Anticommutation bounds for Ising bonds with mixed axes on a polyhedron of 1 triangle, 6 quadrilaterals and 3 pentagons

With Pauli matrices X, Y, Z on 13 sites, H is the sum of
−XᵢXⱼ on i–j = 1–10, 2–3, 3–4, 3–7, 4–5, 5–11, 6–7, 6–9, 8–9, 10–13, 11–12
−ZᵢZⱼ on i–j = 1–2, 1–8, 2–13, 4–12, 5–6, 7–8, 9–10, 9–11, 10–11, 12–13
Bound its lowest eigenvalue E₀.

Bounds, including those on the stars' eigenvalues, are rounded outwards (lower ones down, upper ones up). Percentages come from the printed bounds.

The 21 terms alone give E₀ ≥ −21×1 = −21. If strings P anticommute in pairs, (Σ cP)² = Σ c². Split H into such groups, and add up their minima:
  −X₁X₁₀ − Z₁Z₂ ≥ −√2
  −X₂X₃ − Z₂Z₁₃ ≥ −√2
  −X₃X₄ − Z₄Z₁₂ ≥ −√2
  −X₃X₇ − Z₇Z₈ ≥ −√2
  −X₄X₅ − Z₅Z₆ ≥ −√2
  −X₅X₁₁ − Z₁₀Z₁₁ ≥ −√2
  −X₆X₇ ≥ −1
  −X₆X₉ − Z₉Z₁₀ ≥ −√2
  −X₈X₉ − Z₁Z₈ ≥ −√2
  −X₁₀X₁₃ − Z₁₂Z₁₃ ≥ −√2
  −X₁₁X₁₂ − Z₉Z₁₁ ≥ −√2
So E₀ ≥ −10×√2 − 1 ≥ −15.143.

Halving some terms between two groups does better:
  −X₁X₁₀ − Z₁Z₈ ≥ −√2
  −X₂X₃ − Z₁Z₂ ≥ −√2
  −X₃X₄ − 0.5Z₄Z₁₂ ≥ −√1.25
  −X₃X₇ − Z₇Z₈ ≥ −√2
  −X₄X₅ − 0.5Z₄Z₁₂ ≥ −√1.25
  −X₅X₁₁ − Z₁₀Z₁₁ ≥ −√2
  −X₆X₇ − Z₅Z₆ ≥ −√2
  −X₆X₉ − Z₉Z₁₀ ≥ −√2
  −X₈X₉ − Z₉Z₁₁ ≥ −√2
  −X₁₀X₁₃ − Z₂Z₁₃ ≥ −√2
  −X₁₁X₁₂ − Z₁₂Z₁₃ ≥ −√2
So E₀ ≥ −9×√2 − 2×√1.25 ≥ −14.964.

Or split H into stars, each with half of each of one site's bonds. Their lowest eigenvalues are at least −1.119 for {1,2,4…8,12,13}, −1.5 for {3} and −1.415 for {9,10,11}, so E₀ ≥ −15.816.

From above, take a stabilizer state with X₃X₄ = X₃X₇ = X₄X₅ = X₆X₇ = Z₁Z₂ = Z₁Z₈ = Z₂Z₁₃ = Z₉Z₁₀ = Z₉Z₁₁ = Z₁₂Z₁₃ = +1. Then Z₁₀Z₁₁ = Z₉Z₁₀·Z₉Z₁₁ = +1. The other 10 terms average 0, as each anticommutes with one of these (X₁X₁₀ with Z₁Z₂, X₂X₃ with Z₁Z₂, X₅X₁₁ with Z₉Z₁₁, X₆X₉ with Z₉Z₁₀, X₈X₉ with Z₁Z₈, X₁₀X₁₃ with Z₂Z₁₃, X₁₁X₁₂ with Z₉Z₁₁, Z₄Z₁₂ with X₃X₄, …). So E₀ ≤ −11×1 = −11.

A Lanczos vector on 8192 states certifies E₀ ≤ −13.30308. Relative to that upper bound, the groups are 12% off, the stars 19% and the stabilizer state 17%. A moment bound minimizes ⟨H⟩ requiring only ⟨O†O⟩ ≥ 0, for O in the span of 1 and:
  the 39 single Paulis (51 moments after symmetry): no gain over −21
  the 21 terms, knowing only which anticommute (Lovász): E₀ ≥ −14.900, 12% off
  the terms, with their true products (106 moments): E₀ ≥ −14.696, 10% off
  + all strings on a site or bond (391 moments, 0.2 s): E₀ ≥ −13.846, 4.1% off
  + products of touching terms (704 moments, 0.7 s): E₀ ≥ −13.427, 0.93% off
  + products of any two terms (2654 moments, 20 s): E₀ ≥ −13.315, 0.090% off

Uncertified means of each type of term:
term | Lovász | last relaxation | a ground state
XX | 0.741 | 0.685 | 0.686
ZZ | 0.675 | 0.578 | 0.575